Proving the ground-state spin of a Möbius ladder with 4 rungs as a hopping varies

The eight sites have one orbital each, and the 12 bonds are 1–2–…–8, 1–5, 1–8, 2–6, 3–7 and 4–8. The Hamiltonian is H = −t Σ hᵢⱼ + U Σ nᵢ↑nᵢ↓, where hᵢⱼ = Σσ (c†ᵢσ cⱼσ + h.c.) hops along a bond. Here t = 1 and U = 6, so energies are in units of t.

Let H(λ) be this Hamiltonian with the hopping on 1–2, 1–8, 2–3, 3–4, 4–5 and 5–6 multiplied by λ. E(S) is the finite model's lowest energy with 10 electrons and total spin S. Which spin is lowest at each point of 0.2 ≤ λ ≤ 0.8?

Lower bounds are rounded down, intervals where the spin is proved are rounded inwards, and those that contain a crossing outwards. Percentages come from the printed intervals.

Values on a grid prove nothing in between, but each E is a minimum of functions linear in λ, and so is concave. It therefore lies above the chord through any two lower bounds, between their points, and below the straight line ⟨H(λ)⟩ of any one trial state, whose slope is that state's hopping energy on the scaled bonds per unit λ. The lower bounds below come from verified Cholesky factorizations (the numbers of multiplets are 1176 for S = 0 and 1512 for S = 1; 7.1 s in all), and the lines from the lowest state at each point, rounded upwards.

λ | E(0) ≥ | line above E(0) | E(1) ≥ | line above E(1) | other spins ≥
0.2 | 7.4390 | 7.6292 − 0.9506λ | 7.4184 | 7.6186 − 1.0006λ | 7.9054
0.32 | 7.3075 | 7.7095 − 1.2558λ | 7.2876 | 7.6646 − 1.1776λ | 7.7556
0.4 | 7.1925 | 7.8803 − 1.7193λ | 7.1884 | 7.7138 − 1.3131λ | 7.6466
0.41 | 7.1747 | 7.933 − 1.8493λ | 7.1751 | 7.7249 − 1.3407λ | 7.6325
0.44 | 7.1108 | 8.1979 − 2.4705λ | 7.1324 | 7.8246 − 1.5728λ | 7.5897
0.5 | 6.9165 | 8.8441 − 3.8548λ | 6.9843 | 8.4547 − 2.9405λ | 7.5015
0.8 | 5.4661 | 9.7944 − 5.4102λ | 6.0183 | 8.7681 − 3.4371λ | 7.0118

The lines above E(0) from λ = 0.5 and 0.8 meet at λ ≈ 0.61097, at a height of 6.4889. The nearest rival chord, under E(1), is at 6.6270 there and clears both ends too, so S = 0 on that whole interval. Between λ = 0.32 and 0.4, the chord under E(0) minus the line 7.6646 − 1.1776λ above E(1) goes from 0.019732 to −0.00106, which gives S = 1 from 0.32 up to 0.395. Between λ = 0.44 and 0.41, the chord under E(1) minus the line 8.1979 − 2.4705λ above E(0) goes from 0.02152 to −0.009895, which gives S = 0 from 0.44 down to 0.420. The points were chosen one at a time, each near the middle of a long stretch that was still open. Using every interval's chords and the lines from its two ends, they decide this much:

point added | proved | share of the range left open
0.2 and 0.8 | S = 1 on (0.2, 0.208); S = 0 on (0.621, 0.8) | 69%
0.5 | S = 1 on (0.2, 0.227); S = 0 on (0.472, 0.8) | 41%
0.4 | S = 1 on (0.2, 0.288) and (0.352, 0.402); S = 0 on (0.463, 0.8) | 21%
0.32 | S = 1 on (0.2, 0.402); S = 0 on (0.463, 0.8) | 10%
0.44 | S = 1 on (0.2, 0.405); S = 0 on (0.414, 0.8) | 1.5%
0.41 | S = 1 on (0.2, 0.4088); S = 0 on (0.4094, 0.8) | 0.10%

The triplet and the singlet cross somewhere in 0.4088 ≤ λ ≤ 0.4094. At λ = 0.41 their lines' slopes are −1.3407 and −1.8493, so raising λ favours the singlet.